Conditions for an energy difference from 2-RDM bounds: 9 electrons in 7 orbitals of the radical [CH]=C1OC1=C

The radical C₄H₃O (SMILES [CH]=C1OC1=C, with its heavy atoms numbered from the left). Bond lengths in Å: C1–C2 1.26; C2–O 1.41. We keep 9 electrons in 7 atom-centred combinations of ROHF/6-31G orbitals of the doublet, and freeze the other 26. They are 1 = sp(C2→O), 2 = sp(O→C2), 3 = sp(O), 4 = p(O), 5 = p(C1), 6 = p(C2), 7 = sp(C1).

H = Σ h_pq E_pq + ½ Σ (pq|rs)(E_pq E_rs − δ_qr E_ps), where E_pq = a_p†a_q + b_p†b_q, and a and b annihilate up and down electrons. Our bounds are for this finite model, defined by these rounded integrals, with h_pq = h_qp, (pq|rs) = (qp|rs) = (rs|pq) and all others zero. Repulsion integrals under 2 were replaced by their mean field. All energies are in millihartree.
h11 = −3748, h22 = −5017, h33 = −4878, h44 = −4525, h55 = −2526, h66 = −3267, h77 = −2576, h12 = −424, h13 = −116, h17 = −80, h23 = −354, h27 = −27, h37 = 20, h45 = −6, h46 = −66, h56 = −122
(11|11) = 798, (11|22) = 504, (11|33) = 371, (11|44) = 403, (11|55) = 329, (11|66) = 623, (11|77) = 328, (22|22) = 974, (22|33) = 742, (22|44) = 752, (22|55) = 218, (22|66) = 376, (22|77) = 225, (33|33) = 882, (33|44) = 726, (33|55) = 189, (33|66) = 297, (33|77) = 196, (44|44) = 763, (44|55) = 198, (44|66) = 327, (44|77) = 204, (55|55) = 615, (55|66) = 344, (55|77) = 526, (66|66) = 649, (66|77) = 326, (77|77) = 583
(12|12) = 14, (13|13) = 10, (14|14) = 4, (15|15) = 2, (16|16) = 62, (17|17) = 4, (23|23) = 85, (24|24) = 60, (34|34) = 115, (46|46) = 3, (56|56) = 6, (57|57) = 38, (67|67) = 2
(11|12) = 27, (11|13) = −48, (11|17) = −17, (11|23) = 50, (11|56) = −17, (22|13) = 8, (22|17) = −12, (22|23) = 82, (22|27) = 7, (22|45) = 4, (22|46) = −5, (22|56) = −8, (33|12) = −22, (33|13) = 36, (33|17) = −7, (33|23) = −14, (33|27) = 6, (33|37) = 4, (33|45) = 3, (33|46) = −13, (33|56) = −4, (44|12) = −10, (44|13) = 18, (44|17) = −8, (44|23) = 28, (44|27) = 5, (44|45) = 4, (44|46) = −9, (44|56) = −6, (55|13) = −14, (55|17) = −2, (55|23) = 15, (55|27) = 6, (55|45) = 3, (55|46) = −6, (55|56) = −10, (66|12) = 7, (66|13) = −38, (66|17) = −4, (66|23) = 31, (66|37) = −2, (66|46) = −7, (66|56) = −11, (77|13) = −13, (77|17) = −6, (77|23) = 16, (77|27) = 7, (77|45) = 3, (77|46) = −4, (77|56) = −10
(12|13) = −3, (12|17) = −2, (12|23) = 12, (12|46) = 4, (13|23) = −12, (13|56) = 2, (14|16) = 7, (14|24) = 3, (14|26) = 2, (14|34) = 8, (15|16) = −6, (16|24) = 14, (16|34) = 11, (16|36) = −7, (16|57) = 5, (16|67) = −4, (17|23) = −2, (17|56) = 2, (23|46) = 3, (24|26) = 3, (24|34) = 39, (26|34) = 3, (34|36) = −6, (57|67) = −2

Let Δ be the energy of the lowest singlet with 10 electrons less that of the lowest doublet with 9, which is the energy of attaching an electron within these orbitals. The difference of two lower bounds only estimates Δ. A rigorous window takes each lower bound against the other state's upper bound, so its width is the sum of the two gaps. Which conditions narrow it? The variational 2-RDM (two-electron reduced density matrix) lower bound, or bootstrap, is a semidefinite program. Its unknowns are the one- and two-body moments (expectation values), and it minimizes ⟨H⟩ under conditions that the true state meets. The moments that it finds, the minimizer, need not be those of any state. They can be taken real, and averaged over spin rotations and the changes of orbitals' signs that leave H unchanged. For an open shell, averaging over rotations makes the program smaller but the bound weaker. We start with the sum rules ⟨N⟩ = 9, ⟨E_pq N⟩ = 9⟨E_pq⟩ and ⟨S²⟩ = ¾ for the doublet, or ⟨N⟩ = 10, ⟨E_pq N⟩ = 10⟨E_pq⟩ and ⟨S²⟩ = 0 for the singlet, and with ⟨O†O⟩ ≥ 0 for every O that removes two electrons (the P condition), adds two (Q) or moves one (G). At each step we try further conditions, going on to larger ones, up to a limit, if none gains much. We shortlist them by their results, and from that list keep for both states the cheapest that narrows the window at least two thirds as much as the best. Where a cost differs between the states we give the larger.

For orbital 1, say, α1 = a1†a1, β1 = b1†b1, α1′ = 1 − α1, n1 = E11, m1 = 2 − n1, q1 = n1 − 1, S1 is its spin, and z1 and s1 project on zero and single occupation. Numbers are computed in floating point unless they are called proved. Proved bounds are rounded outwards. Unproved energies and gains can be off by 1 in their last digit, as we round them so that they add up. Working uses the printed numbers, an expectation value given without working uses the unrounded moments, and a 0 may be a small number rounded.

The upper bounds come from trial states. Their main configurations are given as the number of electrons in each orbital, with their weights rounded down.
With 9 electrons, the lowest doublet eigenvector is at −21770.813, with 1122111 33.6%, 0222111 19.8%, 1122201 8.2%, 1122021 7.3%, 2022111 5.8%, 0222021 4.8%.
With 10 electrons, the lowest singlet eigenvector is at −21683.358, with 1122112 25.6%, 0222112 20.5%, 1122022 11.4%, 0222022 10.3%, 1222111 6.0%, 1122202 3.6%.
They put Δ at 87.455.

Step 1. P, Q and G leave gaps of 10.247 and 2.554. So the difference of the two lower bounds has an error of +7.693, and the window on Δ has width 12.801.

We look at the doublet. We show a few of the moments, rounded, in units of 10⁻⁴. We mostly pick ones that differ a lot from the trial state's, or that a test below depends on.
moment | meaning | trial state | minimizer
q5q7 | excess electrons in p(C1) times excess electrons in sp(C1) | −155 | −337
S1·S2 | spin correlation of sp(C2→O) and sp(O→C2) | −3898 | −3938
S1·S7 | spin correlation of sp(C2→O) and sp(C1) | −361 | −545
S2·S5 | spin correlation of sp(O→C2) and p(C1) | 161 | 253
S5·S7 | spin correlation of p(C1) and sp(C1) | 584 | 776
E71 | an electron from sp(C2→O) to sp(C1) | 2301 | 2541
E61² | a pair from sp(C2→O) to p(C2) | −69 | −260
Against the trial state, the minimizer changes the terms of H that move no electrons by −11.06. Among the others, it saves most on moving an electron from sp(C2→O) to sp(C1) (−6.68).

To find the numbered tests, we scan thousands of simple inequalities at the minimizer, and pick a few that it breaks, favouring short ones with a large estimated gain.

Erdahl's T1 condition is ⟨O†O + OO†⟩ ≥ 0 for any sum O of products of three annihilators. The three-body terms cancel.
(1) This tests the amplitude for moving an electron from p(O) to p(C2) with the T1 operators u = a5a6b7, v = a4a5b7 and w = b5a6a7, writing (u,v) for ⟨u†v + vu†⟩.
(u,u) = ⟨α5α6β7 + α5′α6′β7′⟩ = ⟨¼ + ¼ q5q6 + ¼ q5q7 + ¼ q6q7 + ⅓ S5·S6 − ⅓ S5·S7 − ⅓ S6·S7⟩ = 2500 + ¼(−2928) + ¼(−337) + ¼(257) + ⅓(−4713) − ⅓(776) − ⅓(−633) ≈ 129
(v,v) = ⟨α4α5β7 + α4′α5′β7′⟩ = ⟨¼ + ¼ q5 + ¼ q7 − ¼ m4q5 − ¼ m4q7 + ¼ q5q7 + ⅓ S4·S5 − ⅓ S4·S7 − ⅓ S5·S7⟩ = 2500 + ¼(413) + ¼(−191) − ¼(278) − ¼(−46) + ¼(−337) + ⅓(−361) − ⅓(−70) − ⅓(776) ≈ 2058
(w,w) = ⟨β5α6α7 + β5′α6′α7′⟩ = ⟨¼ + ¼ q5q6 + ¼ q5q7 + ¼ q6q7 − ⅓ S5·S6 − ⅓ S5·S7 + ⅓ S6·S7⟩ = 2500 + ¼(−2928) + ¼(−337) + ¼(257) − ⅓(−4713) − ⅓(776) + ⅓(−633) ≈ 2849
(u,v) = ⟨a6†a4 − a6†a4α5 − a6†a4β7⟩ = ⟨−⅙ E64q5 − ⅓ E64q7 + ⅙ E54E65 − ⅙ E74E67⟩ = −⅙(970) − ⅓(−203) + ⅙(−4386) − ⅙(−1700) ≈ −542
(u,w) = ⟨−a5†b7†b5a7⟩ = ⟨⅔ S5·S7⟩ = ⅔(776) ≈ 517
(v,w) = 0
For O = 7u + 2v − w, (O,O) = 49(129) + 4(2058) + 2849 + 28(−542) − 14(517) − 4(0) = −5012, which is impossible. The trial state gives 1006. Mixing in 5012/6018 ≈ 83% of the trial state would repair it, so alone it can close at most that much of the gap.

(2) An odd number of electrons in sp(C2→O), sp(O→C2), sp(O) and sp(C1) leaves a net spin. With Y = q1 + q2 − m3 + q7 and T = S1 + S2 + S3 + S7, Y + 2Tz is odd, so its square is at least 1, and averaging over rotations gives 3Y² + 4T² ≥ 3.
⟨Y²⟩ = ⟨3 + m3 − s1 − s2 + 2 z3 − s7 + 2 q1q2 − 2 q1m3 + 2 q1q7 − 2 q2m3 + 2 q2q7 − 2 m3q7⟩ = 30000 + 91 − 5589 − 5628 + 2(8) − 9335 + 2(−4058) − 2(9) + 2(−345) − 2(52) + 2(−230) − 2(57) = 53
⟨T²⟩ = ⟨¾ s1 + ¾ s2 + ¾ s3 + ¾ s7 + 2 S1·S2 + 2 S1·S3 + 2 S1·S7 + 2 S2·S3 + 2 S2·S7 + 2 S3·S7⟩ = ¾(5589) + ¾(5628) + ¾(75) + ¾(9335) + 2(−3938) + 2(−7) + 2(−545) + 2(−4) + 2(418) + 2(−8) ≈ 7302
⟨3Y² + 4T² − 3⟩ = 3(53) + 4(7302) − 30000 = −633, which is impossible. The trial state gives 102.

We look at the singlet.
moment | meaning | trial state | minimizer
S1·S6 | spin correlation of sp(C2→O) and p(C2) | 121 | 224
S2·S5 | spin correlation of sp(O→C2) and p(C1) | 80 | 192
S2·S6 | spin correlation of sp(O→C2) and p(C2) | −90 | −207
E17 | an electron from sp(C1) to sp(C2→O) | 4347 | 4360
E61² | a pair from sp(C2→O) to p(C2) | −114 | −159
Against the trial state, the minimizer changes the terms of H that move no electrons by −5.80. Among the others, it saves most on moving an electron from sp(C1) to sp(C2→O) (−0.39), then a pair from sp(C2→O) to p(C2) (−0.28), then a pair from p(O) to sp(O→C2) (−0.12).

T2 is like T1, but for products of a creator followed by two annihilators. Braces limit O to some orbitals. Three sets in braces give the orbitals for each of O's three factors. Doublet or quartet limits O to that spin. We can ask that a few orbitals have a positive reduced density matrix, with only the electron numbers and spins that the other orbitals can complete. Its higher moments are new unknowns, shared with any other condition on those orbitals.
A condition's cost is its number of Lagrange multipliers: one for an equation or inequality, and r(r + 1)/2 for each spin block with r rows, which makes 3724 for P, Q and G. Its gain is the rise in the bound when we add it and solve again.
To search for good orbitals for a type of condition, we estimate the gains of many choices for one state, solve with up to three of the most promising, and list the best for that state. Other candidates may just take the orbitals of a numbered test. In all we solve with 13 conditions, and list 6.
condition | cost | doublet's gain | singlet's gain | error | width
(1) alone | 1 | 1.543 | 0.000 | +6.150 | 11.258
(2) alone | 1 | 0.202 | 0.000 | +7.491 | 12.599
density matrix of {5,6,7} | 104 | 0.886 | 0.339 | +7.146 | 11.576
T1 on {4,5,6,7} | 220 | 1.909 | 0.028 | +5.812 | 10.864
T2 on {1,2,7}†{4,5}{4,5,6} | 345 | 2.389 | 0.069 | +5.373 | 10.343
quartet T2 on {1,2,5,6,7}†{1,5,6}{2,5,6} | 465 | 0.209 | 0.379 | +7.863 | 12.213
We keep T1 on {4,5,6,7}, and the gaps become 8.338 and 2.526.

Step 2. The doublet has the larger gap.
moment | meaning | trial state | minimizer
m4q6 | holes in p(O) times excess electrons in p(C2) | 499 | 521
q5q6 | excess electrons in p(C1) times excess electrons in p(C2) | −2959 | −2982
S1·S6 | spin correlation of sp(C2→O) and p(C2) | 146 | 264
S1·S7 | spin correlation of sp(C2→O) and sp(C1) | −361 | −577
E71 | an electron from sp(C2→O) to sp(C1) | 2301 | 2572

The negative eigenvalues of the whole T1 matrix, over spin orbitals, add up to −1416 in those units, with most weight on products of the orbitals 127 (11%), 125 (9%), 126 (9%) and 256 (8%). Those of T2 add up to −6453, led by 5†12 (4%), 6†12 (3%), 7†12 (3%) and 1†16 (3%).

(3) X = m4 − q5 − q6, or 4 less the electrons in p(O), p(C1) and p(C2), takes integer values, so X² ≥ X.
⟨X⟩ = ⟨m4 − q5 − q6⟩ = 843 − 436 − 323 = 84
⟨X²⟩ = ⟨2 + m4 + 2 z4 − s5 − s6 − 2 m4q5 − 2 m4q6 + 2 q5q6⟩ = 20000 + 843 + 2(10) − 6717 − 6513 − 2(293) − 2(521) + 2(−2982) = 41
⟨½X(X − 1)⟩ = ½(41) − ½(84) = −21.5, which is impossible. The trial state gives 4.2. So alone it can close at most 21.5/25.7 ≈ 84% of the gap.

(4) This tests the amplitude for moving an electron from p(O) to p(C2) with the T1 operators u = a1a2a7, v = a2a5a6 and w = a2a4a5.
(u,u) = ⟨α1α2α7 + α1′α2′α7′⟩ = ⟨¼ + ¼ q1q2 + ¼ q1q7 + ¼ q2q7 + ⅓ S1·S2 + ⅓ S1·S7 + ⅓ S2·S7⟩ = −6, which is already impossible
(v,v) = ⟨α2α5α6 + α2′α5′α6′⟩ = ⟨¼ + ¼ q2q5 + ¼ q2q6 + ¼ q5q6 + ⅓ S2·S5 + ⅓ S2·S6 + ⅓ S5·S6⟩ = 333
(w,w) = ⟨α2α4α5 + α2′α4′α5′⟩ = ⟨¼ + ¼ q2 + ¼ q5 − ¼ q2m4 + ¼ q2q5 − ¼ m4q5 + ⅓ S2·S4 + ⅓ S2·S5 + ⅓ S4·S5⟩ = 3081
(u,v) = ⟨−a1†a7†a6a5⟩ = ⟨−⅙ E15E76 + ⅙ E75E16⟩ = −37
(u,w) = ⟨−a1†a7†a5a4⟩ = ⟨−⅙ E14E75 + ⅙ E74E15⟩ = −5
(v,w) = ⟨a6†a4 − a6†a4α2 − a6†a4α5⟩ = ⟨⅙ E64 − ⅙ E64q2 − ⅙ E64q5 + ⅙ E24E62 + ⅙ E54E65⟩ = −929
For O = 7u + 3v + w, (O,O) = 49(−6) + 9(333) + 3081 + 42(−37) + 14(−5) + 6(−929) = −1414, which is impossible. The trial state gives 851.

We solve with 20 conditions, and list 11.
condition | cost | doublet's gain | singlet's gain | error | width
(3) alone | 1 | 0.111 | 0.000 | +5.701 | 10.753
(4) with any coefficients | 6 | 0.125 | 0.000 | +5.687 | 10.739
T1 on {2}{1,5}{4,6,7} | 99 | 0.125 | 0.000 | +5.687 | 10.739
T2 on {1,2}†{4,5}{4,5,6} | 157 | 0.327 | 0.021 | +5.506 | 10.516
doublet T2 on {4,5,6}†{1,2,7}{1,2,7} | 378 | 1.222 | 0.228 | +4.818 | 9.414
density matrices of {1,2,3}, {1,2,4}, {1,2,7} and {5,6,7} | 416 | 0.753 | 0.420 | +5.479 | 9.691
T2 on {1,2,7} | 423 | 0.245 | 0.009 | +5.576 | 10.610
quartet T2 on {1,2,4,5,6}†{1,6,7}{2,6,7} | 465 | 0.744 | 0.040 | +5.108 | 10.080
quartet T2 on {1,2,5,6,7}†{1,5,6}{2,5,6} | 465 | 0.063 | 0.401 | +6.150 | 10.400
T1 on {1,2,5,6,7} | 875 | 1.217 | 0.178 | +4.773 | 9.469
T2 on {4,5,6}†{1,2,7}{2,3,7} | 1074 | 1.754 | 0.311 | +4.369 | 8.799
We keep doublet T2 on {4,5,6}†{1,2,7}{1,2,7}, and the gaps become 7.116 and 2.298.

Step 3. The doublet has the larger gap.
moment | meaning | trial state | minimizer
S1·S6 | spin correlation of sp(C2→O) and p(C2) | 146 | 207
S1·S7 | spin correlation of sp(C2→O) and sp(C1) | −361 | −483
S2·S7 | spin correlation of sp(O→C2) and sp(C1) | 328 | 431
E71 | an electron from sp(C2→O) to sp(C1) | 2301 | 2512
E61² | a pair from sp(C2→O) to p(C2) | −69 | −289

We solve with 20 conditions, and list 8.
condition | cost | doublet's gain | singlet's gain | error | width
density matrix of {1,2,7} | 104 | 0.361 | 0.050 | +4.507 | 9.003
T2 on {1,2,7} | 423 | 0.153 | 0.015 | +4.680 | 9.246
T2 on {1,5,6,7}†{1,2}{1,2,5,7} | 1386 | 0.478 | 0.082 | +4.422 | 8.854
doublet T2 on {1,2,7}†{1,2,7}{4,5,6} | 1485 | 0.766 | 0.106 | +4.158 | 8.542
density matrices of {1,2,5,7} and {1,2,6,7} | 1694 | 3.211 | 0.576 | +2.183 | 5.627
T1 on {1,2,4,5,6,7} | 2695 | 1.980 | 0.438 | +3.276 | 6.996
quartet T2 on {1,2,5,6,7}†{1,4,5,6,7}{2,4,5,6,7} | 2850 | 1.362 | 1.033 | +4.489 | 7.019
doublet T2 on {1,2,5,6,7}†{1,5,7}{2,6,7} | 3655 | 0.604 | 0.226 | +4.440 | 8.584
We keep the density matrices of {1,2,5,7} and {1,2,6,7}, and the gaps become 3.905 and 1.722.

Step 4. The doublet has the larger gap.
moment | meaning | trial state | minimizer
s7 | sp(C1) singly occupied | 9433 | 9341
S5·S7 | spin correlation of p(C1) and sp(C1) | 584 | 643
S6·S7 | spin correlation of p(C2) and sp(C1) | −601 | −676
E13 | an electron from sp(O) to sp(C2→O) | 192 | 288
E71 | an electron from sp(C2→O) to sp(C1) | 2301 | 2415

We solve with 10 conditions, and list 5.
condition | cost | doublet's gain | singlet's gain | error | width
density matrix of {4,5,6,7} | 847 | 1.411 | 0.879 | +1.651 | 3.337
doublet T2 on {4,5,6}†{4,5,6}{1,2,3,7} | 2628 | 0.926 | 0.243 | +1.500 | 4.458
T1 on {1,2,4,5,6,7} | 2695 | 0.876 | 0.292 | +1.599 | 4.459
quartet T2 on {2,4,5,6,7}†{1,4,5,6,7}{2,4,5,6,7} | 2850 | 0.518 | 0.523 | +2.188 | 4.586
T2 on {1,2,4,5,6}†{5,6}{1,2,4,5,6} | 3870 | 0.183 | 0.297 | +2.297 | 5.147
We keep the density matrix of {4,5,6,7}, and the gaps become 2.494 and 0.843.

Step 5. The doublet has the larger gap.
moment | meaning | trial state | minimizer
S1·S6 | spin correlation of sp(C2→O) and p(C2) | 146 | 183
S2·S5 | spin correlation of sp(O→C2) and p(C1) | 161 | 193
S2·S6 | spin correlation of sp(O→C2) and p(C2) | −180 | −211
E13 | an electron from sp(O) to sp(C2→O) | 192 | 278
E71 | an electron from sp(C2→O) to sp(C1) | 2301 | 2368

T2′ extends T2 by letting each of its two squares add its own single annihilators, on any of the same orbitals, to O.
We solve with 13 conditions, and list 8.
condition | cost | doublet's gain | singlet's gain | error | width
T2 on {1,2,3} | 423 | 0.000 | 0.000 | +1.651 | 3.337
T1 on {1,2,4,5,6,7} | 2695 | 0.263 | 0.106 | +1.494 | 2.968
quartet T2 on {2,3,4,5,6}†{1,3,4,5,7}{2,3,4,5,7} | 2850 | 0.041 | 0.000 | +1.610 | 3.296
doublet T2 on {1,2,5,6}†{1,5,6}{2,5,6,7} | 3240 | 0.001 | 0.004 | +1.654 | 3.332
T2 on {1,2,5,6}†{2,5,6}{1,5,6,7} | 3906 | 0.001 | 0.048 | +1.698 | 3.288
all of T1 | 6958 | 0.653 | 0.276 | +1.274 | 2.408
quartet T2 on {1,2,4,5,6,7}†{1,2,3,6,7}{2,3,4,5,6,7} | 7260 | 0.236 | 0.385 | +1.800 | 2.716
T2′ on {1,2,3,4,5,6,7}†{1,2,5,6}{1,2,5,6} | 8904 | 0.231 | 0.380 | +1.800 | 2.726
We keep all of T1, and the gaps become 1.841 and 0.567.

Step 6. The doublet has the larger gap.
moment | meaning | trial state | minimizer
s7 | sp(C1) singly occupied | 9433 | 9393
S1·S6 | spin correlation of sp(C2→O) and p(C2) | 146 | 161
S4·S6 | spin correlation of p(O) and p(C2) | −201 | −216
E13 | an electron from sp(O) to sp(C2→O) | 192 | 232
E71 | an electron from sp(C2→O) to sp(C1) | 2301 | 2351

We solve with 10 conditions, and list 5.
condition | cost | doublet's gain | singlet's gain | error | width
density matrix of {1,2,3,7} | 847 | 0.279 | 0.106 | +1.101 | 2.023
T2 on {1,2,3,7} | 2380 | 0.012 | 0.005 | +1.267 | 2.391
T1 on {1,2,3,4,5,6} | 2695 | 0.000 | 0.000 | +1.274 | 2.408
quartet T2 on {1,2,3,4,5,7}†{1,3,4,5,6,7}{2,3,4,5,6,7} | 8001 | 0.031 | 0.178 | +1.421 | 2.199
T2 on {1,2,4,5,6} | 9150 | 0.000 | 0.045 | +1.319 | 2.363
We keep the density matrix of {1,2,3,7}, and the gaps become 1.562 and 0.461.

For comparison, P, Q and G would leave 4.071 and 1.394 with all of T1 at a cost of 6958, or 0.420 and 0.087 with all of T2′ at a cost of 74781.

For the member of the multiplet with Sz = S, which S₊ annihilates, instead of the average over rotations, P, Q and G alone would cost 10675 and leave an energy gap of 3.871 for the doublet.

For the conditions that we kept, the Lagrange multipliers write H as a constant plus terms with nonnegative expectation values (a sum-of-squares certificate, too long to print). Rounding them and the trial states, checking in exact arithmetic and rounding the result outwards proves −21772.376 ≤ E(doublet) ≤ −21770.812 and −21683.819 ≤ E(singlet) ≤ −21683.357.
So 86.993 ≤ Δ ≤ 89.019.